Proving the ground-state spin of a seven-site cluster with 17 bonds as a hopping varies

The seven sites have one orbital each, and the 17 bonds are 1–2–3–4–5–6, 1–5, 1–6, 1–7, 2–4, 2–6, 2–7, 3–5, 3–6, 3–7, 4–6, 4–7 and 5–7. The Hamiltonian is H = −t Σ hᵢⱼ + U Σ nᵢ↑nᵢ↓, where hᵢⱼ = Σσ (c†ᵢσ cⱼσ + h.c.) hops along a bond. Here t = −1 and U = 12, so energies are in units of |t|.

Let H(λ) be this Hamiltonian with the hopping on 2–3, 2–4, 3–5, 3–6, 3–7, 4–5, 4–6 and 4–7 multiplied by λ. E(S) is the finite model's lowest energy with six electrons and total spin S. Which spin is lowest at each point of 0.6 ≤ λ ≤ 2?

Lower bounds are rounded down, intervals where the spin is proved are rounded inwards, and those that contain a crossing outwards. Percentages come from the printed intervals.

Values on a grid prove nothing in between, but each E is a minimum of functions linear in λ, and so is concave. It therefore lies above the chord through any two lower bounds, between their points, and below the straight line ⟨H(λ)⟩ of any one trial state, whose slope is that state's hopping energy on the scaled bonds per unit λ. The lower bounds below come from verified Cholesky factorizations (the numbers of multiplets are 588 for S = 1, 140 for S = 2 and seven for S = 3; 1.6 s in all), and the lines from the lowest state at each point, rounded upwards.

λ | E(1) ≥ | line above E(1) | E(2) ≥ | line above E(2) | E(3) ≥ | line above E(3) | other spins ≥
0.6 | −3.8547 | −3.2711 − 0.9724λ | −3.9582 | −2.5359 − 2.3703λ | −3.9746 | −2.748 − 2.0443λ | −3.7213
0.65 | −3.9545 | −2.5315 − 2.189λ | −4.0796 | −2.469 − 2.4775λ | −4.0787 | −2.7037 − 2.1152λ | −3.7674
0.7 | −4.0669 | −2.4526 − 2.306λ | −4.2056 | −2.4137 − 2.5596λ | −4.1860 | −2.6617 − 2.1774λ | −3.8308
1 | −4.8348 | −2.0734 − 2.7612λ | −5.0151 | −2.2269 − 2.788λ | −4.8809 | −2.4544 − 2.4264λ | −4.4099
1.4 | −6.1163 | −0.8567 − 3.7568λ | −6.1543 | −2.0989 − 2.8966λ | −5.8876 | −2.2661 − 2.5866λ | −5.8293
1.44 | −6.2675 | −0.7914 − 3.8027λ | −6.2703 | −2.0868 − 2.9051λ | −5.9913 | −2.2512 − 2.5972λ | −5.9862
2 | −8.5488 | 0.0663 − 4.3074λ | −7.9747 | −0.678 − 3.6483λ | −7.4763 | −2.0893 − 2.6934λ | −8.3248

The lines above E(2) from λ = 1 and 1.4 meet at λ ≈ 1.17864, at a height of −5.5129. The nearest rival chord, under E(1), is at −5.4071 there and clears both ends too, so S = 2 on that whole interval. Between λ = 0.6 and 0.65, the chord under E(2) minus the line −2.748 − 2.0443λ above E(3) goes from 0.01638 to −0.002805, which gives S = 3 from 0.6 up to 0.642. Between λ = 1 and 0.7, the chord under E(3) minus the line −2.2269 − 2.788λ above E(2) goes from 0.1340 to −0.0075, which gives S = 2 from 1 down to 0.716. The points were chosen one at a time, each near the middle of a long stretch that was still open. Using every interval's chords and the lines from its two ends, they decide this much:

point added | proved | share of the range left open
0.6 and 2 | S = 3 on (0.6, 0.61); S = 1 on (1.79, 2) | 84%
1 | S = 3 on (0.6, 0.62); S = 2 on (0.75, 1.19); S = 1 on (1.58, 2) | 37%
1.4 | S = 3 on (0.6, 0.62); S = 2 on (0.75, 1.43); S = 1 on (1.46, 2) | 11%
0.7 | S = 3 on (0.6, 0.638); S = 2 on (0.657, 1.432); S = 1 on (1.453, 2) | 2.9%
1.44 | S = 3 on (0.6, 0.638); S = 2 on (0.657, 1.442); S = 1 on (1.444, 2) | 1.5%
0.65 | S = 3 on (0.6, 0.6467); S = 2 on (0.6483, 1.4422); S = 1 on (1.444, 2) | 0.24%

The septet and the quintet cross somewhere in 0.6467 ≤ λ ≤ 0.6483. At λ = 0.65 their lines' slopes are −2.1152 and −2.4775, so raising λ favours the quintet. The quintet and the triplet cross somewhere in 1.4422 ≤ λ ≤ 1.4440. At λ = 1.44 their lines' slopes are −2.9051 and −3.8027, so raising λ favours the triplet.